Lower bounds from smaller clusters, for π⁺ π⁺ d̄ μ⁻

Four point charges move in continuous three-dimensional space, with H = Σ pᵢ²/2mᵢ + Σᵢ<ⱼ qᵢqⱼ/rᵢⱼ and ħ = 1. Particles 1 to 4 are d̄, π⁺, π⁺, μ⁻, with charges −1, +1, +1, −1 and masses 17.75, 1.321, 1.321, 1 in muon masses, so that energies are in muonic hartree. Only Coulomb forces act, and nothing decays. E is the bottom of the spectrum, at zero total momentum, with identical particles symmetric in space. Labels such as 12 name groups of particles. Bound E by splitting H.

Bounds are rounded outwards (lower ones down, upper ones up), with the hydrogen molecules' inverse masses rounded down. Gaps, and percentages of them, come from the printed numbers.

If H is split into pieces, E is at least the sum of their ground energies. An attraction −g/r with kinetic energy νk²/2, where the momentum k is conjugate to the separation, has the ground energy −g²/(2ν). An isolated pair has ν = 1/mᵢ + 1/mⱼ:
attracting pairs | g | ν | energy alone
12, 13 | 1 | 1/17.75 + 1/1.321 | −0.6147
24, 34 | 1 | 1/1.321 + 1 | −0.2846

Drop the repulsions (14, 23) and divide each particle's kinetic energy equally among its attractions. Rounded down, the pairs get ν₁₂ = ν₁₃ = 0.4066; ν₂₄ = ν₃₄ = 0.8785, so E ≥ −½[2 × 1/0.4066 + 2 × 1/0.8785] ≥ −3.5978. Better, particle 1 gives 0.5 to 12 and 0.5 to 13; 2 gives 0.81 to 12 and 0.19 to 24; 3 gives 0.81 to 13 and 0.19 to 34; 4 gives 0.5 to 24 and 0.5 to 34. Then ν₁₂ = ν₁₃ = 0.6413; ν₂₄ = ν₃₄ = 0.6438, and E ≥ −½[2 × 1/0.6413 + 2 × 1/0.6438] ≥ −3.1127.

At zero total momentum p₁ can be eliminated, and any combination Σcₙpₙ with cⱼ − cᵢ = 1 (and c₁ = 0) is conjugate to the separation of i and j. A semidefinite program picks
k₁₂ = p₂ + 0.085p₃ + 0.289p₄, ν₁₂ = 0.691
k₁₃ = 0.085p₂ + p₃ + 0.289p₄, ν₁₃ = 0.691
k₂₄ = −0.323p₂ + 0.092p₃ + 0.677p₄, ν₂₄ = 1.026
k₃₄ = 0.092p₂ − 0.323p₃ + 0.677p₄, ν₃₄ = 1.026
To three decimals, Σνk² is 0.812p₂² + 0.812p₃² + 1.056p₄² + 0.113p₂·p₃ + 0.112p₂·p₄ + 0.112p₃·p₄, and twice the kinetic energy is 0.813p₂² + 0.813p₃² + 1.056p₄² + 0.113p₂·p₃ + 0.113p₂·p₄ + 0.113p₃·p₄. Unrounded, the latter minus the former is positive semidefinite. So E ≥ −½[2 × 1/0.691 + 2 × 1/1.026] ≥ −2.4219.

A triple can also keep part of a repulsion. Each takes a positive part of the kinetic form, which fixes its three ν (rounded here, with their shares of the isolated values; the rest of each is spent in triples that lack that pair). Its energy is at least inf (hφ)/φ for its Hamiltonian h and any φ > 0 (Barta). Here log φ is a polynomial of 255 terms in compactified distances, and Bernstein expansions verify the infimum. With optimized shares:
123: potential −0.64/r₁₂ − 0.64/r₁₃ + 0.69/r₂₃, with ν₁₂ = 0.4570 (56%), ν₁₃ = 0.4570 (56%), ν₂₃ = 0.6123 (40%). Its pair 12 alone would have −0.4481, and the triple is above −0.45404.
124 (and likewise 134): potential −0.36/r₁₂ − 0.62/r₂₄ + 0.5/r₁₄, with ν₁₂ = 0.3424 (42%), ν₂₄ = 0.8246 (47%), ν₁₄ = 0.1489 (14%). Its pair 24 alone would have −0.2331, and the triple is above −0.23464.
234: potential −0.38/r₂₄ − 0.38/r₃₄ + 0.31/r₂₃, with ν₂₄ = 0.6682 (38%), ν₃₄ = 0.6682 (38%), ν₂₃ = 0.0157 (1.0%). Its pair 24 alone would have −0.1081, and the triple is above −0.14621.
So E ≥ −0.45404 − 2 × 0.23464 − 0.14621 ≥ −1.0696.

Alternatively, keep all six forces. At each distance R of its nuclei, a hydrogen molecule's electrons lie above the clamped curve W(R), which includes 1/R and is bounded below separately. Let −ε(s) be the resulting lower bound on the nuclear motion sk²/2 + W, so that ε(0) = 1.1746. Reversing all charges, let 2 and 3 play the molecule's electrons, with an inverse mass of at least a = 0.757, and keep only the relative motion of 1 and 4, whose inverse masses, rounded down, add up to ν = 1.05633. Scaling gives s = ν/a ≥ 1.3, and E ≥ −ε/a = −1.0118/0.757 ≥ −1.3366. Better, give a share θ of the whole potential to this molecule, with a = 0.7558, and the rest to a second, of opposite charges, in which 1 and 4 play the electrons, with inverse mass b = 0.05633. What is left lets the nuclei vibrate with s = (1.05633 − 2b)/a ≥ 1.2 and (1.514 − 2a)/b ≥ 0.042. So E ≥ −1.0118θ²/a − 1.1168(1 − θ)²/b, whose maximum, near θ = 0.937, is at least −1.2541. The value ε = 1.0118 isn't set by the well, but is all that is proved about W beyond R = 170.

From above, 200 correlated Gaussians give E ≤ −0.9399, in ball arithmetic. Relative to that energy:
pieces | E ≥ | gap | seconds
pairs, equal shares | −3.5978 | 283% | –
pairs, tuned shares | −3.1127 | 231% | –
pairs, mixed momenta | −2.4219 | 158% | 0.03
triples | −1.0696 | 14% | 73
one hydrogen molecule | −1.3366 | 42% | –
two hydrogen molecules | −1.2541 | 33% | –
Thus −1.0696 ≤ E ≤ −0.9399, from the row for triples. Triples close 91% of the gap that pairs leave.

The rest is uncertified. The triples' own trial energies add up to −1.0607, so up to about 6.9% of their gap comes from bounding them, and the rest from the splitting. With the repulsions dropped, the best triples would give about −2.35. In the Gaussian state the repulsion is 0.392 (14) and 0.437 (23), or 56% of the pairs' gap of 1.4820. Each triple's mean in that state exceeds its bound. The last column is the loss, relative to |E|, of the best splitting without that triple and its copies.
triple | mean | excess, over all copies | loss without it
123 | −0.42302 | 0.03102 | 31%
124 (×2) | −0.20455 | 0.06018 | 58%
234 | −0.10785 | 0.03836 | 13%

The relaxations' optimal ⟨1/r⟩, beside the Gaussian state's:
pairs | coupling | pairs' optimum | triples' optimum | Gaussians
12, 13 | −1 | 1.45 | 0.88 | 0.879
14 | +1 | dropped | 0.33 | 0.392
23 | +1 | dropped | 0.32 | 0.437
24, 34 | −1 | 0.975 | 0.51 | 0.475